Densest packings on the hyperkagome lattice that avoid given separations

The infinite hyperkagome lattice has sites (1,−1,−1), (2,0,−1), (−1,1,−1), (1,0,0), (0,1,0), (−1,2,0), (−1,−1,1), (0,0,1), (2,2,1), (0,−1,2), (2,1,2), (1,2,2), repeated with periods (4,0,0), (0,4,0) and (0,0,4), with metric R² = x² + y² + z². Each site has an occupation n = 0 or 1. Pairs fall into symmetry classes, and no two particles may form a pair of an excluded class.

class | R² | example | pairs per site
1 | 2 | (1,0,0) to (0,1,0) | 2
2 | 6 | (2,0,−1) to (0,1,0) | 2
2′ | 6 | (1,0,0) to (−1,−1,1) | 1
2‴ | 6 | (1,0,0) to (2,2,1) | 1
3″ | 8 | (0,0,1) to (2,2,1) | 1

Bound the greatest density θ of this hard-core gas, over all configurations, when the excluded classes are {2, 2′}, {1, 2, 2′, 2‴} or {1, 2, 2′, 2‴, 3″}.

An inequality that holds in every state of a small cluster can be averaged over all the cluster's symmetry images. That makes it a linear constraint on θ = ⟨n⟩ in any configuration, periodic or not. Below, a, b, c, … are the values on a cluster's sites, in order, and brackets give the classes of their pairs.

Excluding {2, 2′}.
On the pair a (2,0,−1), b (0,1,0) [excluded], ⟨(1−a)(1−b)⟩ = 1 − 2θ ≥ 0. Hence θ ≤ 1/2.
On the 5-site cluster a (0,1,0), b (−2,0,−1), c (−1,2,0), d (0,0,1), e (1,−1,−1) [ab, bc, cd, de, ea excluded], one of a ≠ b, b ≠ c, c ≠ d, d ≠ e, e ≠ a must fail. Their failure rates obey 5(1 − 2θ) ≥ 1, or 2 − 5θ ≥ 0. Hence θ ≤ 2/5.
On a (2,1,−2), b (1,2,−2), c (1,−1,−1), d (2,0,−1), e (3,1,−1), f (1,0,0), g (0,1,0), k (4,1,0), l (−1,2,0), m (3,2,0), o (1,4,0), p (0,0,1), r (−2,2,1), s (2,2,1), t (−1,3,1), u (0,4,1), v (2,1,2), w (1,2,2), β (0,3,2), γ (1,3,3), add these lines, whose means follow the arrows:
  −(a + b + c + d + e + f + g + l + m + o + s + t + u + w + β + γ) → −16θ
  bf + ow − (kv + pr) → 0, in a further class 3, with R² = 8
Over 8,401 allowed states the least sum is −6, so 3 − 8θ ≥ 0. Hence θ ≤ 3/8.
With particles only at (2,0,−1), (1,0,0), (0,0,1), (−2,2,1), (2,2,1), (−1,3,1), (2,1,2), (2,0,3), (0,0,5), with periods (4,4,0), (4,0,4), (0,4,4) (24-site cell, space group R32), θ = 3/8 is attained.

Excluding {1, 2, 2′, 2‴}.
On (1,0,0), (0,1,0), (0,0,1) [all pairs excluded], only one particle fits, so 1 − 3θ ≥ 0. Hence θ ≤ 1/3.
On the tetrahedron a (1,0,0), b (0,1,0), c (−1,−1,1), d (0,0,1) [all pairs excluded], only one particle fits, so 1 − 4θ ≥ 0. Hence θ ≤ 1/4.
With particles only where x − y − z ≡ 1 mod 4 (12-site cell, space group R32), θ = 1/4 is attained.

Excluding {1, 2, 2′, 2‴, 3″}.
On a cluster of 21 sites, optimized weights (not listed), checked on all 918 allowed states, give 25 − 131θ ≥ 0. Hence θ ≤ 25/131.
With particles only at (2,1,−2), (2,4,−1), (0,−3,0), (4,1,0), (2,−2,1), (0,0,1), (−2,2,1), (3,7,1), (1,2,2), (4,3,2), (7,1,3), (1,7,3), (1,0,4), (3,2,4), (1,3,7), with periods (−4,4,4), (8,4,0), (4,0,8) (84-site cell, space group R3), θ = 5/28, which is 45/3668 short.

excluded classes | sites in the largest cluster that the bound uses | upper bound | packing's density | gap relative to that density
{2, 2′} | 20 | 3/8 | 3/8 | 0
{1, 2, 2′, 2‴} | 4 | 1/4 | 1/4 | 0
{1, 2, 2′, 2‴, 3″} | 21 | 25/131 | 5/28 | 6.9%